Raising a lower bound with T1 and T2 operators, a few at a time: 7 electrons in 6 orbitals of CH₃CH₂···H···N=CH₂ with H1 1.13 Å from C2 and 1.72 Å from N, in a state of higher spin

The reacting complex CH₃CH₂···H···N=CH₂, with H1 1.13 Å from C2 and 1.72 Å from N, in a straight line. Its heavy atoms lie in the xy plane. Bond lengths in Å: N–C10 1.25. We keep 7 electrons in 6 atom-centred combinations of ROHF/6-31G orbitals of the doublet, and freeze the other 26. They are 1 = s(H1), 2 = sp(C2→H1), 3 = sp(N), 4 = pz(N), 5 = pz(C10), 6 = p(N).

Let a_p and b_p remove an up and a down electron from orbital p, and E_pq = a_p†a_q + b_p†b_q. Then H = Σ h_pq E_pq + ½ Σ (pq|rs) (E_pq E_rs − δ_qr E_ps) is defined by these rounded integrals, with h_pq = h_qp and (pq|rs) = (qp|rs) = (rs|pq). Any others are set to zero. That can drop small repulsion integrals. With that and the rounding, this H is only a model of the active space. Energies are in millihartree.
h11 = −2316, h22 = −1892, h33 = −3449, h44 = −3165, h55 = −2053, h66 = −3067, h12 = −426, h13 = −92, h16 = 79, h23 = 5, h26 = 10, h36 = 98, h45 = −111
(11|11) = 856, (11|22) = 491, (11|33) = 338, (11|44) = 307, (11|55) = 208, (11|66) = 317, (22|22) = 773, (22|33) = 214, (22|44) = 201, (22|55) = 155, (22|66) = 202, (33|33) = 785, (33|44) = 669, (33|55) = 302, (33|66) = 630, (44|44) = 733, (44|55) = 352, (44|66) = 623, (55|55) = 613, (55|66) = 347, (66|66) = 658
(12|12) = 13, (13|13) = 4, (16|16) = 5, (34|34) = 105, (35|35) = 3, (36|36) = 94, (45|45) = 6, (46|46) = 35
(11|12) = 20, (11|13) = −21, (11|16) = −7, (11|23) = −5, (11|26) = 2, (11|36) = −56, (22|12) = −4, (22|13) = −15, (22|16) = 2, (22|23) = −3, (22|26) = −3, (22|36) = −24, (33|13) = −6, (33|16) = 14, (33|23) = 15, (33|26) = −9, (33|36) = −12, (33|45) = −22, (44|13) = −5, (44|16) = 17, (44|23) = 11, (44|26) = −10, (44|36) = −12, (44|45) = −17, (55|16) = 4, (55|26) = −2, (55|45) = −11, (66|13) = −2, (66|16) = 17, (66|23) = 10, (66|26) = −10, (66|36) = −11, (66|45) = −15
(12|13) = −2, (13|16) = −2, (13|36) = 3, (16|36) = 6, (24|34) = 2, (34|35) = −10, (34|46) = −3

Here we take a higher spin than the mean field has, and keep the same orbitals and geometry.

E₀ is the lowest energy of this finite-basis H for 7 electrons with total spin 3/2. ⟨H⟩ is linear in the moments γ_pq = ⟨E_pq⟩ and Γ(pq|rs) = ⟨E_pq E_rs⟩ − δ_qr γ_ps, the spin-free one- and two-electron reduced density matrices (RDMs). As H is real, we can take the state to be real, with γ_pq = γ_qp and Γ(pq|rs) = Γ(rs|pq) = Γ(qp|sr). Minimizing ⟨H⟩ over all values of the moments that meet a chosen set of necessary conditions is a semidefinite program, and gives a lower bound (the variational 2-RDM method, or bootstrap).

Our operators are the excitations E_pq, the triplet excitations M_pq = √6 b_p†a_q, the singlet pairs S_pq = b_q a_p + b_p a_q, the triplet pairs T_pq = √6 a_q a_p, the hole pairs S† and T†, and c_p = √2 a_p and c†. The square roots only clear fractions. Averaging a state over all directions of its spin leaves γ and Γ unchanged, so we always do so, for trial states too. Then γ and Γ determine the averages of our operators' products, through ⟨a_p†a_q⟩ = γ_pq/2, ⟨a_p†b_r†b_s a_q⟩ = [2Γ(pq|rs) + Γ(ps|rq)]/6 and ⟨a_p†a_r†a_s a_q⟩ = [Γ(pq|rs) − Γ(ps|rq)]/6, and the same with a and b exchanged.

The N-representability conditions that we impose are:
- Sum rules, two for the number of electrons and one for the total spin: Σ γ_pp = 7, Σ_r Γ(pq|rr) = 6γ_pq and Σ Γ(pq|qp) = −18.
- The square O†O has ⟨O†O⟩ ≥ 0 for every real combination O of the operators in a chosen basis, so that their moment matrix ⟨A†B⟩ is positive semidefinite. It has a block for each type of operator, and the constant 1 counts as type E. Complete blocks give the P (S, T), Q (S†, T†) and G (E, M) conditions.

For a cubic operator O, the three-body terms cancel in the anticommutator {O†, O} = O†O + OO†, which we take as its square. So ⟨{O†, O}⟩ ≥ 0 is one more condition on the same moments (Erdahl). Cubic operators in the basis get blocks of their own, with entries ⟨{A†, B}⟩. The blocks Ec and Ma hold the products E_pq c_r (spin 1/2) and M_pq a_r (spin 3/2), and if complete they give the T2 condition. Sc and Ta hold S_pq c_r (spin 1/2) and T_pq a_r (spin 3/2), and give T1. Not all are independent, as S_pq c_r + S_qr c_p + S_rp c_q = 0.

This H is small enough to diagonalize, so we do that first. To make a trial state, we take the main kets of the exact lowest state, and optimize and round their amplitudes. This trial state, which we don't normalize, gives an upper bound. In its kets, pq creates the singlet pair a_p†b_q† + a_q†b_p†, pp creates a_p†b_p†, and a lone p creates a_p†.
ψ = 200|22 33 4 5 6⟩ + 198|12 33 4 5 6⟩ + 142|11 33 4 5 6⟩ + 40|33 66 2 4 5⟩ + 35|13 22 4 5 6⟩ − 33|22 33 1 4 5⟩ − 32|11 23 4 5 6⟩ + 32|11 33 2 4 5⟩ + 27|33 66 1 4 5⟩ − 12|16 33 2 4 5⟩ − 10|11 66 3 4 5⟩ + 10|13 66 2 4 5⟩ + 5|22 66 3 4 5⟩ + 4|11 22 3 4 5⟩ + 4|11 22 4 5 6⟩ − 3|11 46 2 3 5⟩ + 3|22 34 1 5 6⟩ + 2|22 66 1 4 5⟩
Its energy is U ≈ −12087.914, and its correlation energy, counted from the determinant of its most occupied natural orbitals, is 15.9. The orbitals hold 0.88, 1.15, 1.97, 1.00, 1.00 and 1.00 electrons. By the gap we mean U minus the lower bound, and by a gain or loss a rise or fall of the lower bound. We also use E₀ to judge our progress and decide when to stop.

We start with every linear and quadratic operator in the basis. The bound is then −12093.00.

At each step we look for single operators or small groups that would rule out the current minimizer, and shortlist them, mainly by cheap estimates that use ψ. We try each candidate by solving again, and keep the one that raises the bound most per operator. Those that we show or work through are picked afterwards: the winner, and a sample that favours large gains and violations. Choices are made before rounding, and ties or very near ties are broken arbitrarily. Gains, losses and computed bounds follow from the rounded gaps, so a very small gain or loss shows as zero. Moments, matrix entries, weights and other diagnostics are each rounded from unrounded values, so they can disagree in the last digits, or show as zero when small. Numbers are computed in floating point unless they are called proved. Proved bounds are rounded outwards, and the windows between them come from the printed numbers, as do percentages. By the minimizer we mean the optimal moments, taken near their analytic centre if they aren't unique.

The dual solution is a certificate: it writes ⟨H⟩ as the bound plus nonnegative terms, such as weighted squares. A term's slack is its value in ψ, so the slacks add up to the gap and show where the bound, or ψ, falls short. In a tight certificate, an operator's square can therefore have a large weight only if the operator nearly annihilates ψ. A certificate's split into squares isn't unique, so squares that we quote in different places can come from different splits. If a square averages to −v at the minimizer, forcing it up to zero should raise the bound by about kv²/2, where k is its stiffness. A new operator often gains more than that, since it allows other squares too. One extra solve gives the stiffness of every square: 1/k = gᵀ(∇²Φ)⁻¹g, where g is the gradient of that average with respect to the independent moments, and Φ = −μ Σ log det is the interior-point solver's barrier, summed over the blocks and scalar inequalities, at the central path's point with μ = gap/200.

Step 1. The gap is 5.09. We try 13 candidates, and show 8.
Terms with most slack, taking at most one from each block: the square of E51 − 0.93 E52 − 0.69 E41 − 0.69 E46 + … with weight 27 has 0.6; the square of S25† + 0.88 S24† + 0.83 S15† + 0.7 S14† + … with weight 23 has 0.6.
The off-diagonal moments that lower the minimizer's energy most, relative to ψ, are γ45 = 0.022 (0.000 in ψ; coefficient −222 in ⟨H⟩, counting every term with this moment), Γ(33|45) = 0.04 (0.00 in ψ; coefficient −44 in ⟨H⟩), Γ(45|66) = 0.023 (0.000 in ψ; coefficient −30 in ⟨H⟩) and γ36 = 0.0279 (0.0312 in ψ; coefficient 196 in ⟨H⟩).
add | lowest eigenvector of the enlarged matrix | eigenvalue −v | eigenvector's square in ψ | k | kv²/2 | gain
E41c2, E41c6, E42c1, E42c3, E43c2 | 0.7 E42c1 − 0.7 E41c2 + 0.2 E43c2 + 0.1 E41c6 + … | −0.052 | 0.0034 | 1700 | 2.3 | 1.41
E41c2, E41c6, E42c1, E43c2 | 0.7 E42c1 − 0.7 E41c2 + 0.2 E43c2 + 0.1 E41c6 | −0.042 | 0.014 | 1700 | 1.5 | 1.06
E41c2, E42c1, E43c2 | 0.7 E42c1 − 0.7 E41c2 + 0.2 E43c2 | −0.028 | 0.027 | 1500 | 0.59 | 0.52
S15c2, S15c6, S25c1, S25c3, S35c2 | 0.7 S25c1 − 0.7 S15c2 + 0.1 S15c6 + 0.1 S35c2 + … | −0.052 | 0.0014 | 1700 | 2.3 | 1.43
S15c2, S15c6, S25c1, S35c2 | 0.7 S25c1 − 0.7 S15c2 + 0.2 S35c2 + 0.1 S15c6 | −0.040 | 0.013 | 1700 | 1.4 | 0.99
S15c2, S25c1, S35c2 | 0.7 S25c1 − 0.7 S15c2 + 0.2 S35c2 | −0.026 | 0.026 | 1500 | 0.51 | 0.45
S16c2, S26c1, S26c3 | 0.8 S26c1 − 0.6 S16c2 − 0.2 S26c3 | −0.029 | 0.011 | 1200 | 0.50 | 0.41
S16c2, S26c1, S26c3, S36c2 | 0.8 S26c1 − 0.6 S16c2 − 0.1 S26c3 + 0.1 S36c2 | −0.042 | 0.0011 | 1400 | 1.2 | 0.79
We keep S15c2, S15c6, S25c1, S25c3 and S35c2. The new certificate has S35c2 in the square of S25c1 − 0.95 S15c2 + 0.18 S15c6 + 0.17 S35c2 + …, with weight 19, and its cross terms with S35c2 supply −6.1 of the coefficient −30 of Γ(13|22) in ⟨H⟩.

Step 2. The gap is 3.66. We try 30 candidates, and show 7.
Slack in each block or other part of the certificate, leaving out any that rounds to zero: E 1.93, M 0.40, S 0.43, S† 0.84, T† 0.01, Sc 0.05.
Terms with most slack: the square of E41 − 0.84 E42 + 0.5 E24 + 0.43 E14 + … with weight 29 has 0.6; the square of S34† − 0.6 S24† − 0.39 S14† − 0.12 S46† + … with weight 48 has 0.34; the square of M22 − 0.94 M21 + 0.34 M12 − 0.24 M36 + … with weight 60 has 0.32.
Off the diagonal, the energy is lowered most by γ45 = 0.013 (0.000 in ψ; coefficient −222 in ⟨H⟩), Γ(33|45) = 0.025 (0.000 in ψ; coefficient −44 in ⟨H⟩), Γ(34|43) = −0.995 (−0.988 in ψ; coefficient 105 in ⟨H⟩) and γ36 = 0.0279 (0.0312 in ψ; coefficient 196 in ⟨H⟩).
The minimizer has Γ(14|41) = −0.446 (−0.429 in ψ; coefficient 0 in ⟨H⟩) and Γ(14|43) = −0.058 (−0.082 in ψ; coefficient 0 in ⟨H⟩). For A = S24c1, B = S14c2, C = S34c2 and D = S14c6,
⟨{A†, A}⟩ = 4 − 2γ11 − 2γ22 − 2γ44 + Γ(11|22) + Γ(11|44) + 2Γ(22|44) + 2Γ(24|42) = 0.574
⟨{A†, B}⟩ = −2 + γ11 + γ22 + γ44 − Γ(11|44) + Γ(12|21) − Γ(14|41) − Γ(22|44) − Γ(24|42) = 0.554, ⟨{B†, B}⟩ = 4 − 2γ11 − 2γ22 − 2γ44 + Γ(11|22) + 2Γ(11|44) + 2Γ(14|41) + Γ(22|44) = 0.617
⟨{A†, C}⟩ = γ13 + Γ(12|23) − Γ(13|44) − Γ(14|43) = −0.215, ⟨{B†, C}⟩ = −2γ13 + Γ(13|22) + 2Γ(13|44) + 2Γ(14|43) = 0.160, ⟨{C†, C}⟩ = 4 − 2γ22 − 2γ33 − 2γ44 + Γ(22|33) + Γ(22|44) + 2Γ(33|44) + 2Γ(34|43) = 1.11
⟨{A†, D}⟩ = γ26 + Γ(12|61) − Γ(24|46) − Γ(26|44) = −0.08, ⟨{B†, D}⟩ = −2γ26 + Γ(11|26) + Γ(26|44) = 0.08, ⟨{C†, D}⟩ = Γ(13|62) = −0.03, ⟨{D†, D}⟩ = 4 − 2γ11 − 2γ44 − 2γ66 + 2Γ(11|44) + Γ(11|66) + 2Γ(14|41) + Γ(44|66) = 0.98
So O = A − 0.9B + 0.3C + 0.2D has ⟨{O†, O}⟩ = −0.064, against 0.027 in ψ.
Adding S14c2, S14c6, S24c1 and S34c2 would give the enlarged matrix the lowest eigenvalue −0.035, whose eigenvector's square has stiffness 2900, which suggests a gain of 1.8. They gain 1.12.
Other candidates:
add | eigenvector | −v | in ψ | k | kv²/2 | gain
E41c2, E41c6, E42c1, E42c3, E43c2 | 0.7 E42c1 − 0.7 E41c2 + 0.2 E43c2 + 0.1 E41c6 + … | −0.045 | 0.0036 | 2800 | 2.8 | 1.51
S14c2, S14c6, S24c1, S24c3, S34c2 | 0.7 S24c1 − 0.7 S14c2 + 0.2 S34c2 + 0.1 S14c6 + … | −0.045 | 0.0040 | 2900 | 2.9 | 1.51
S16c2, S26c1, S26c3, S36c2 | 0.8 S26c1 − 0.6 S16c2 − 0.1 S26c3 + 0.1 S36c2 | −0.035 | 0.0012 | 2200 | 1.3 | 0.69
S16c5 | 0.6 S15c2 − 0.5 S25c1 − 0.5 S15c6 − 0.4 S16c5 + … | −0.0062 | 0.00077 | 2200 | 0.04 | 0.06
S46c2 | 0.7 S25c1 − 0.6 S15c2 − 0.3 S46c2 + 0.1 S15c6 + … | −0.0029 | 0.0027 | 4300 | 0.02 | 0.04
S56c1 | 0.6 S15c2 − 0.6 S25c1 + 0.5 S56c1 − 0.1 S15c6 + … | −0.0084 | 0.0010 | 1000 | 0.04 | 0.06
We keep E41c2, E41c6, E42c1, E42c3 and E43c2.

Step 3. The gap is 2.151. We try 30 candidates, and show 9.
Slack by part: E 0.92, M 0.27, S 0.30, S† 0.45, Ec 0.16, Sc 0.05.
Terms with most slack: the square of E22 + 0.5 E31 + 0.48 E32 − 1.6 + … with weight 112 has 0.42; the square of S16 − 0.87 S26 − 0.62 S12 + 0.37 S22 + … with weight 16 has 0.20.
Off the diagonal, the energy is lowered most by γ45 = 0.005 (0.000 in ψ; coefficient −222 in ⟨H⟩), γ13 = 0.187 (0.183 in ψ; coefficient −184 in ⟨H⟩) and γ36 = 0.0279 (0.0312 in ψ; coefficient 196 in ⟨H⟩).
The minimizer has Γ(26|62) = −0.636 (−0.617 in ψ; coefficient 0 in ⟨H⟩). For A = S26c1, B = S16c2, C = S26c3 and D = S36c2,
⟨{A†, A}⟩ = 4 − 2γ11 − 2γ22 − 2γ66 + Γ(11|22) + Γ(11|66) + 2Γ(22|66) + 2Γ(26|62) = 0.450
⟨{A†, B}⟩ = −2 + γ11 + γ22 + γ66 − Γ(11|66) + Γ(12|21) − Γ(16|61) − Γ(22|66) − Γ(26|62) = 0.541, ⟨{B†, B}⟩ = 4 − 2γ11 − 2γ22 − 2γ66 + Γ(11|22) + 2Γ(11|66) + 2Γ(16|61) + Γ(22|66) = 0.702
⟨{A†, C}⟩ = −2γ13 + Γ(13|22) + Γ(13|66) = 0.096, ⟨{B†, C}⟩ = γ13 + Γ(12|23) − Γ(13|66) − Γ(16|63) = −0.18, ⟨{C†, C}⟩ = 4 − 2γ22 − 2γ33 − 2γ66 + Γ(22|33) + 2Γ(22|66) + 2Γ(26|62) + Γ(33|66) = 0.98
⟨{A†, D}⟩ = γ13 + Γ(12|23) − Γ(13|66) − Γ(16|63) = −0.180, ⟨{B†, D}⟩ = −2γ13 + Γ(13|22) + 2Γ(13|66) + 2Γ(16|63) = 0.09, ⟨{C†, D}⟩ = −2 + γ22 + γ33 + γ66 − Γ(22|66) + Γ(23|32) − Γ(26|62) − Γ(33|66) − Γ(36|63) = −0.47, ⟨{D†, D}⟩ = 4 − 2γ22 − 2γ33 − 2γ66 + Γ(22|33) + Γ(22|66) + 2Γ(33|66) + 2Γ(36|63) = 1.12
So O = A − 0.8B − 0.2C + 0.2D has ⟨{O†, O}⟩ = −0.042, against 0.010 in ψ.
Adding S16c2, S26c1, S26c3 and S36c2 would give eigenvalue −0.028 and stiffness 2700, so we expect 1.1. They gain 0.660.
Other candidates:
add | eigenvector | −v | in ψ | k | kv²/2 | gain
E43c1 | 0.7 E42c1 − 0.7 E41c2 + 0.1 E43c1 + 0.1 E41c6 + … | −0.0011 | 0.0039 | 29000 | 0.018 | 0.030
E43c6 | 0.7 E42c1 − 0.7 E41c2 + 0.2 E43c2 − 0.03 E43c6 + … | −0.00092 | 0.0035 | 150000 | 0.063 | 0.037
E46c1 | 0.6 E46c1 + 0.6 E41c2 − 0.5 E42c1 − 0.2 E43c2 + … | −0.0075 | 0.0027 | 1400 | 0.039 | 0.016
E46c1, E51c2, E52c1, E53c2 | 0.6 E41c2 − 0.5 E42c1 + 0.5 E46c1 + 0.3 E52c1 + … | −0.013 | 0.0071 | 300 | 0.025 | 0.022
E51c2 | 0.7 E42c1 − 0.7 E41c2 + 0.2 E43c2 + 0.03 E51c2 + … | −0.00061 | 0.0046 | 19000 | 0.004 | 0.004
S14c2, S46c2 | 0.7 S25c1 − 0.7 S15c2 + 0.1 S15c6 + 0.1 S35c2 + … | −0.00060 | 0.0017 | 14000 | 0.003 | 0.003
S16c2, S26c1, S26c3 | 0.8 S26c1 − 0.6 S16c2 − 0.2 S26c3 | −0.015 | 0.011 | 1900 | 0.21 | 0.168
S55c4 | 0.7 S25c1 − 0.6 S15c2 + 0.4 S55c4 + 0.1 S15c6 + … | −0.00062 | 0.0010 | 200 | <0.001 | 0.000
We keep S16c2, S26c1, S26c3 and S36c2.

Step 4. The gap is 1.491. We try 30 candidates, and show 9.
Terms with most slack: the square of E42c1 − 0.96 E41c2 + 0.25 E43c2 + 0.17 E41c6 + … with weight 26 has 0.18; the square of S34† − 0.16 S35† + 0.12 S14† − 0.03 S15† + … with weight 186 has 0.17.
add | eigenvector | −v | in ψ | k | kv²/2 | gain
E43c1 | 0.7 E42c1 − 0.7 E41c2 + 0.1 E41c6 + 0.1 E43c1 + … | −0.00076 | 0.0033 | 65000 | 0.019 | 0.030
E43c6 | 0.7 E42c1 − 0.7 E41c2 + 0.2 E43c2 − 0.03 E43c6 + … | −0.00082 | 0.0030 | 290000 | 0.10 | 0.042
S11c5, S22c5, S25c6 | 0.6 S25c1 − 0.4 S15c2 − 0.4 S11c5 + 0.4 S22c5 + … | −0.017 | 0.0028 | 130 | 0.019 | 0.017
S12c3, S22c6, S66c2 | 0.7 S26c1 − 0.5 S66c2 − 0.5 S16c2 + 0.1 S22c6 + … | −0.0083 | 0.0013 | 1300 | 0.045 | 0.082
S13c2 | 0.8 S26c1 − 0.6 S16c2 − 0.1 S26c3 − 0.04 S13c2 + … | −0.0011 | 0.0015 | 76000 | 0.046 | 0.043
S22c1 | 0.7 S26c1 − 0.6 S16c2 + 0.2 S22c1 − 0.1 S26c3 + … | −0.0018 | 0.0020 | 28000 | 0.045 | 0.056
S22c6, S66c2 | 0.7 S26c1 − 0.5 S66c2 − 0.5 S16c2 + 0.1 S22c6 + … | −0.0075 | 0.0014 | 1200 | 0.034 | 0.052
S36c5 | 0.7 S25c1 − 0.7 S15c2 + 0.1 S15c6 + 0.021 S36c5 + … | −0.00045 | 0.00080 | 300000 | 0.030 | 0.023
S66c1 | 0.6 S66c1 + 0.6 S16c2 − 0.5 S26c1 + 0.1 S26c3 + … | −0.0057 | 0.0011 | 1300 | 0.021 | 0.034
We keep S22c1, which takes three electrons from s(H1) and sp(C2→H1).

Step 5. The gap is 1.435. We try 30 candidates, and show 4.
Gains from some candidates: E43c6 → 0.044; S11c2 and S66c2 → 0.087; S11c5, S22c5 and S25c6 → 0.019; S66c2 → 0.022.
A larger group can help where its members can't. So when progress is slow, we may also add many of a block's operators at once, and repeatedly drop those that the certificate needs least. Of the groups along the way that are small enough for one step (never over 14) and keep over 15% of the gain that the pruning starts with, we take the one that gains most per operator. Blocks that are hardly violated or lack fewer than four operators are left out. A dash means that the operators added gain too little to be worth pruning, or that pruning left no such group. In blocks Ec, Ma and Sc the pruning starts from only 64 of the missing operators.
block | lowest eigenvalue if complete | missing operators | gain from all | group left by pruning | its gain | per operator
Ec | −0.018 | 211 | 1.160 | – | – | –
Ma | −0.011 | 90 | 0.192 | M11a2, M11a3, M11a6, M12a3, M12a6, M21a2, M22a3, M22a6, M32a6, M41a4, M61a2, M62a3, M62a6 | 0.116 | 0.0089
Sc | −0.025 | 80 | 0.879 | S11c2, S11c6, S22c3, S33c1, S33c2, S36c1 | 0.275 | 0.046
Ta | −0.0017 | 20 | 0.014 | – | – | –
We keep S11c2, S11c6, S22c3, S33c1, S33c2 and S36c1.

Step 6. The gap is 1.160. We try 29 candidates, and show 9.
Slack by part: E 0.33, M 0.07, S 0.03, S† 0.34, Ec 0.19, Sc 0.20.
The minimizer has γ36 = 0.028 (0.031 in ψ; coefficient 196 in ⟨H⟩) and Γ(13|61) = −0.067 (−0.061 in ψ; coefficient −4 in ⟨H⟩). For A = T12a3 and B = T12a6,
⟨{A†, A}⟩ = 6 − 3γ11 − 3γ22 − 3γ33 + Γ(11|22) + Γ(11|33) − Γ(12|21) − Γ(13|31) + Γ(22|33) − Γ(23|32) = 0.0482
⟨{A†, B}⟩ = −3γ36 + Γ(11|36) − Γ(13|61) + Γ(22|36) − Γ(23|62) = 0.0508, ⟨{B†, B}⟩ = 6 − 3γ11 − 3γ22 − 3γ66 + Γ(11|22) + Γ(11|66) − Γ(12|21) − Γ(16|61) + Γ(22|66) − Γ(26|62) = 0.0483
So O = A − B has ⟨{O†, O}⟩ = −0.0051, against 0.00082 in ψ.
Adding T12a3 and T12a6 would give eigenvalue −0.0025 and stiffness 8000, so we expect 0.025. They gain 0.023, though neither helps alone.
Other candidates:
add | eigenvector | −v | in ψ | k | kv²/2 | gain
E43c1 | 0.7 E42c1 − 0.7 E41c2 + 0.1 E41c6 + 0.09 E43c1 + … | −0.00052 | 0.0036 | 93000 | 0.013 | 0.021
E43c6 | 0.7 E42c1 − 0.7 E41c2 + 0.2 E43c2 − 0.03 E43c6 + … | −0.00091 | 0.0035 | 300000 | 0.12 | 0.043
E56c2 | 0.7 E42c1 − 0.7 E41c2 + 0.2 E43c2 + 0.2 E56c2 + … | −0.00080 | 0.0044 | 12000 | 0.004 | 0.011
S22c6 | 0.6 S26c1 + 0.4 S22c6 − 0.4 S16c2 − 0.4 S11c6 + … | −0.0060 | 0.0013 | 520 | 0.009 | 0.017
S23c1 | 0.7 S23c1 + 0.4 S26c1 + 0.4 S22c3 − 0.4 S16c2 + … | −0.0046 | 0.00051 | 5000 | 0.053 | 0.077
S56c2 | 0.7 S25c1 − 0.7 S15c2 − 0.2 S56c2 + 0.1 S15c6 + … | −0.00063 | 0.0017 | 21000 | 0.004 | 0.014
S66c1 | 0.6 S26c1 − 0.6 S16c2 − 0.5 S66c1 + 0.2 S36c2 + … | −0.0026 | 0.0010 | 1900 | 0.006 | 0.015
S66c2 | 0.6 S26c1 − 0.6 S16c2 − 0.4 S66c2 + 0.2 S22c1 + … | −0.0024 | 0.00068 | 2500 | 0.007 | 0.023
We keep S23c1, which takes three electrons from s(H1), sp(C2→H1) and sp(N). To see why S23c1 and S22c3 go together, note that S23c1|12 33 4 5 6⟩ = −0.5 S22c3|22 33 4 5 6⟩. These kets have amplitudes 198 and 200 in ψ, so they cancel in S23c1 + 0.49 S22c3. Its square averages to 0.058 in ψ, against 0.64 for S23c1 alone. The new certificate has S23c1 in the square of S23c1 + 0.47 S22c3 − 0.17 S26c3 − 0.12 S36c2 + …, with weight 37, and its cross terms with S23c1 supply 8.6 of the coefficient 28 of Γ(16|33) in ⟨H⟩.

Step 7. The gap is 1.083. We try 29 candidates, and show 6.
Terms with most slack: the square of E42c1 − 0.96 E41c2 + 0.25 E43c2 + 0.17 E41c6 + … with weight 23 has 0.17; the square of S34† − 0.12 S35† + 0.11 S14† + 0.05 S56† + … with weight 169 has 0.16.
Gains from some candidates: E43c6 → 0.040; E46c1 → 0.007; E56c2 → 0.015; S11c5, S22c5 and S25c6 → 0.009; S13c2 → 0.008; S22c6 → 0.041.
We again add many operators at once and prune them. In blocks Ec, Ma and Sc the pruning starts from only 64 of the missing operators.
block | lowest eigenvalue if complete | missing operators | gain from all | group left by pruning | its gain | per operator
Ec | −0.016 | 211 | 0.809 | – | – | –
Ma | −0.0042 | 90 | 0.060 | – | – | –
Sc | −0.025 | 73 | 0.527 | S11c3, S14c2, S14c6, S22c6, S24c1, S24c3, S34c2, S45c1, S55c6, S66c1 | 0.132 | 0.013
Ta | −0.00025 | 20 | 0.000 | – | – | –
We keep S22c6, which takes three electrons from sp(C2→H1) and p(N).

Step 8. The gap is 1.042. We try 30 candidates, and show 7.
add | eigenvector | −v | in ψ | k | kv²/2 | gain
E43c6 | 0.7 E42c1 − 0.7 E41c2 + 0.2 E43c2 − 0.03 E43c6 + … | −0.00087 | 0.0030 | 380000 | 0.14 | 0.040
S11c5, S22c5, S25c6 | 0.6 S25c1 − 0.4 S11c5 − 0.4 S15c2 + 0.4 S22c5 + … | −0.020 | 0.0028 | 64 | 0.013 | 0.007
S11c5, S22c5, S26c5 | 0.6 S25c1 − 0.4 S11c5 − 0.4 S15c2 + 0.4 S22c5 + … | −0.020 | 0.0027 | 66 | 0.013 | 0.007
S12c3 | 0.6 S26c1 − 0.5 S16c2 − 0.4 S12c3 + 0.3 S22c3 + … | −0.00050 | 0.0010 | 14000 | 0.002 | 0.007
S22c5, S56c2 | 0.7 S56c2 − 0.5 S25c1 + 0.5 S15c2 − 0.1 S15c6 + … | −0.0042 | 0.0011 | 1200 | 0.011 | 0.008
S35c6 | 0.7 S25c1 − 0.7 S15c2 + 0.1 S15c6 − 0.022 S35c6 + … | −0.00050 | 0.00077 | 360000 | 0.045 | 0.023
S55c2 | 0.7 S23c1 + 0.4 S55c2 − 0.4 S16c2 + 0.3 S22c3 + … | −0.00040 | 0.00027 | 5500 | <0.001 | 0.001
We keep E43c6, which takes two electrons from sp(N) and p(N) and puts one into pz(N). The new certificate has E43c6 in the square of E42c1 − 0.96 E41c2 + 0.25 E43c2 − 0.04 E43c6 + …, with weight 23.

Step 9. The gap is 1.002. We try 45 candidates, and show 6.
The minimizer has Γ(14|43) = −0.062 (−0.082 in ψ; coefficient 0 in ⟨H⟩) and Γ(24|46) = −0.0780 (−0.0760 in ψ; coefficient 0 in ⟨H⟩). For A = E46c1, B = E42c1, C = E43c6 and D = E41c6,
⟨{A†, A}⟩ = 2γ44 − Γ(11|44) + Γ(11|66) + 2Γ(46|64) = 0.01813
⟨{A†, B}⟩ = Γ(11|26) + 2Γ(24|46) = −0.0971, ⟨{B†, B}⟩ = 2γ44 + Γ(11|22) − Γ(11|44) + 2Γ(24|42) = 0.578
⟨{A†, C}⟩ = −Γ(14|43) + Γ(16|63) = −0.0373, ⟨{B†, C}⟩ = Γ(16|23) = 0.025, ⟨{C†, C}⟩ = 2γ44 + Γ(33|66) + 2Γ(34|43) − Γ(44|66) = 0.98
⟨{A†, D}⟩ = −γ44 − Γ(14|41) + Γ(16|61) − Γ(46|64) = 0.0451, ⟨{B†, D}⟩ = Γ(12|61) − Γ(24|46) = −0.078, ⟨{C†, D}⟩ = Γ(13|66) + 2Γ(14|43) = 0.07, ⟨{D†, D}⟩ = 2γ44 + Γ(11|66) + 2Γ(14|41) − Γ(44|66) = 1.00
So O = A + 0.16B + 0.04C − 0.03D has ⟨{O†, O}⟩ = −0.00047, against 0.0021 in ψ.
Adding E46c1 would give eigenvalue −0.0040 and stiffness 2200, so we expect 0.018. It gains 0.025.
Gains from other candidates: E52c2 and E56c2 → 0.015; S11c5, S22c5 and S25c6 → 0.007; S13c2 → 0.007; S35c6 → 0.022; S36c5 → 0.021.
We keep E46c1, which takes two electrons from s(H1) and p(N) and puts one into pz(N). Note that E46c1|33 66 1 4 5⟩ = −E41c2|12 33 4 5 6⟩. These kets have amplitudes 27 and 198 in ψ, so they cancel in E46c1 + 0.14 E41c2. Its square averages to 0.0076 in ψ, against 0.017 for E46c1 alone. The new certificate has E46c1 in the square of E46c1 + 0.15 E41c2 − 0.06 E41c6 − 0.05 E43c2 + …, with weight 19.

Step 10. The gap is 0.977. We try 40 candidates, and show 6.
add | eigenvector | −v | in ψ | k | kv²/2 | gain
E42c2, E46c2 | 0.7 E46c2 − 0.5 E42c1 + 0.5 E41c2 + 0.2 E42c2 + … | −0.0042 | 0.0018 | 1200 | 0.011 | 0.010
S11c5, S22c5, S25c6 | 0.6 S25c1 − 0.4 S15c2 − 0.4 S11c5 + 0.4 S22c5 + … | −0.016 | 0.0027 | 62 | 0.008 | 0.006
S35c6 | 0.7 S25c1 − 0.7 S15c2 + 0.1 S15c6 − 0.022 S35c6 + … | −0.00048 | 0.00078 | 390000 | 0.045 | 0.022
S36c5 | 0.7 S25c1 − 0.7 S15c2 + 0.1 S15c6 + 0.022 S36c5 + … | −0.00046 | 0.00078 | 410000 | 0.043 | 0.021
S55c2 | 0.6 S16c2 − 0.5 S26c1 − 0.5 S55c2 − 0.4 S22c1 + … | −0.00047 | 0.00045 | 2100 | <0.001 | 0.001
S55c4 | 0.7 S55c4 + 0.5 S25c1 − 0.5 S15c2 + 0.09 S15c6 + … | −0.0038 | 0.00065 | 84 | 0.001 | 0.000
We keep S35c6, which takes three electrons from sp(N), pz(C10) and p(N). The new certificate has S35c6 in the square of S25c1 − 0.95 S15c2 + 0.17 S15c6 − 0.03 S35c6 + …, with weight 24.

Step 11. The gap is 0.955. We try 40 candidates, and show 7.
add | eigenvector | −v | in ψ | k | kv²/2 | gain
E42c2, E46c2 | 0.7 E46c2 − 0.5 E42c1 + 0.5 E41c2 + 0.2 E42c2 + … | −0.0044 | 0.0018 | 1200 | 0.012 | 0.011
S11c3 | 0.5 S11c3 + 0.5 S11c2 + 0.4 S22c1 − 0.3 S26c1 + … | −0.0013 | 0.0015 | 11000 | 0.009 | 0.015
S11c5, S22c5, S25c6 | 0.6 S25c1 − 0.4 S11c5 − 0.4 S15c2 + 0.4 S22c5 + … | −0.017 | 0.0027 | 59 | 0.009 | 0.006
S12c3 | 0.5 S26c1 − 0.4 S16c2 − 0.4 S23c1 − 0.3 S12c3 + … | −0.00050 | 0.00071 | 24000 | 0.003 | 0.012
S55c4 | 0.7 S55c4 + 0.5 S25c1 − 0.5 S15c2 + 0.09 S15c6 + … | −0.0038 | 0.00042 | 81 | 0.001 | 0.000
S56c2 | 0.7 S25c1 − 0.7 S15c2 + 0.1 S15c6 − 0.1 S56c2 + … | −0.00030 | 0.0010 | 40000 | 0.002 | 0.005
S66c2 | 0.5 S11c2 + 0.5 S26c1 − 0.5 S66c2 − 0.4 S16c2 + … | −0.0012 | 0.00067 | 3500 | 0.003 | 0.011
We keep S11c3, which takes three electrons from s(H1) and sp(N). Note that S11c3|11 33 4 5 6⟩ = S22c3|22 33 4 5 6⟩. These kets have amplitudes 142 and 200 in ψ, so they cancel in S11c3 − 0.71 S22c3. Its square averages to 0.18 in ψ, against 1.2 for S11c3 alone. The new certificate has S11c3 in the square of S22c1 − 0.64 S22c3 + 0.52 S11c3 − 0.4 S23c1 + …, with weight 10, and its cross terms with S11c3 supply 8.4 of the coefficient 40 of Γ(11|12) in ⟨H⟩.

Step 12. The gap is 0.940. We try 44 candidates, and show 8.
add | eigenvector | −v | in ψ | k | kv²/2 | gain
E42c2 | 0.6 E46c1 + 0.6 E42c1 − 0.5 E41c2 − 0.03 E42c2 + … | −0.00041 | 0.0025 | 42000 | 0.004 | 0.006
E42c2, E46c2 | 0.7 E46c2 − 0.5 E42c1 + 0.5 E41c2 + 0.2 E42c2 + … | −0.0059 | 0.0020 | 1200 | 0.021 | 0.015
S11c5, S22c5, S25c6 | 0.6 S25c1 − 0.4 S15c2 − 0.4 S11c5 + 0.4 S22c5 + … | −0.016 | 0.0027 | 59 | 0.008 | 0.006
S11c5, S22c5, S66c5 | 0.6 S25c1 − 0.4 S15c2 − 0.4 S11c5 + 0.4 S22c5 + … | −0.013 | 0.0026 | 77 | 0.007 | 0.006
S12c3 | 0.5 S12c3 − 0.5 S11c2 − 0.5 S22c1 − 0.4 S11c3 + … | −0.0010 | 0.00039 | 29000 | 0.015 | 0.026
S13c2 | 0.6 S13c2 + 0.5 S11c2 + 0.4 S22c1 + 0.4 S11c3 + … | −0.0012 | 0.00039 | 27000 | 0.019 | 0.026
S13c6 | 0.5 S26c1 − 0.5 S11c3 − 0.4 S16c2 + 0.1 S13c6 + … | −0.00042 | 0.0011 | 68000 | 0.006 | 0.011
S16c3 | 0.5 S26c1 − 0.5 S11c3 − 0.4 S16c2 − 0.1 S16c3 + … | −0.00043 | 0.0012 | 64000 | 0.006 | 0.011
We keep S12c3, which takes three electrons from s(H1), sp(C2→H1) and sp(N). Note that S23c1|12 33 4 5 6⟩ = −0.5 S12c3|12 33 4 5 6⟩. So this ket of ψ is annihilated by S23c1 + 0.5 S12c3. Its square averages to 0.089 in ψ, against 0.64 for S23c1 alone. The new certificate has S12c3 in the square of S23c1 − 0.95 S11c2 + 0.68 S12c3 − 0.54 S11c3 + …, with weight 18.

At step 4 we also tried adding many operators at once and pruning them, but got no better small group. With 28 operators added, the bound is −12088.828 and the gap is 0.914. We stop here, after trying two more steps and undoing them, because they gain little per operator. The first one's best candidate, E41c3, would gain only 0.012. Adding many operators at once and pruning them gives no better small group.

To judge what completing one block would gain, we can add up kv²/2 over the negative eigenvectors that it would have at the last minimizer:
block | lowest eigenvalue | Σ kv²/2 | gain
Ec | −0.015 | 0.86 | 0.642
Ma | −0.0070 | 0.011 | 0.014
Sc | −0.023 | 0.18 | 0.358
Ta | 0.0005 | 0 | 0.000
Completing every cubic block would leave a gap of 0.261.

To see which of the first 11 choices still matter, we take each out of the final basis in turn:
operators | gain when added | loss if removed now
S15c2, S15c6, S25c1, S25c3, S35c2 | 1.43 | 1.463
E41c2, E41c6, E42c1, E42c3, E43c2 | 1.51 | 1.525
S16c2, S26c1, S26c3, S36c2 | 0.660 | 1.110
S22c1 | 0.056 | 0.185
S11c2, S11c6, S22c3, S33c1, S33c2, S36c1 | 0.275 | 0.250
S23c1 | 0.077 | 0.072
S22c6 | 0.041 | 0.038
E43c6 | 0.040 | 0.059
E46c1 | 0.025 | 0.027
S35c6 | 0.022 | 0.021
S11c3 | 0.015 | 0.029

Call an orbital full if it holds over 1.5 electrons in ψ, empty if under 0.5, and otherwise half-full. This is what the bound loses when a whole class of operators is taken out of the basis, leaving aside the constant and any linear operators:
block | takes electrons from | puts them into | operators | loss
Ec | half-full, half-full | half-full | 4 | 1.525
Ec | full, half-full | half-full | 3 | 1.523
Sc | half-full, half-full, half-full | – | 9 | 2.60
Sc | full, half-full, half-full | – | 10 | 2.64
Sc | full, full, half-full | – | 2 | 0.077

The sum-of-squares certificate for the conditions that we chose, rounded to rational numbers and verified in exact arithmetic, proves E₀ ≥ −12088.829. These are some of its main squares:
weight | operator | slack
51 | S11c2 + 0.25 S22c3 − 0.23 S12c3 − 0.2 S36c1 + … | 0.06
39 | S22c1 − 0.46 S16c2 + 0.27 S26c1 + 0.24 S11c3 + … | 0.03
39 | S23c1 + 0.37 S22c3 + 0.28 S12c3 − 0.24 S22c6 + … | 0.01
24 | S25c1 − 0.95 S15c2 + 0.17 S15c6 + 0.17 S35c2 + … | 0.04
24 | E42c1 − 0.96 E41c2 + 0.25 E43c2 + 0.17 E41c6 + … | 0.13
16 | S26c1 − 0.84 S16c2 − 0.34 S11c3 + 0.25 S22c3 + … | 0.03
Note that S26c1|12 33 4 5 6⟩ = S16c2|12 33 4 5 6⟩ and S26c1|16 33 2 4 5⟩ = S16c2|12 33 4 5 6⟩. In ψ, |12 33 4 5 6⟩ and |16 33 2 4 5⟩ have amplitudes 198 and −12, so they cancel in S26c1 − 0.94 S16c2. Its square averages to 0.089 in ψ, against 0.48 for S26c1 alone.

With the trial state, we have proved −12088.829 ≤ E₀ ≤ −12087.914, a window of 0.915, or 5.8% of ψ's correlation energy. Our earlier diagonalization gave E₀ ≈ −12087.996, so the lower bound is off by 0.833 and the upper by 0.082.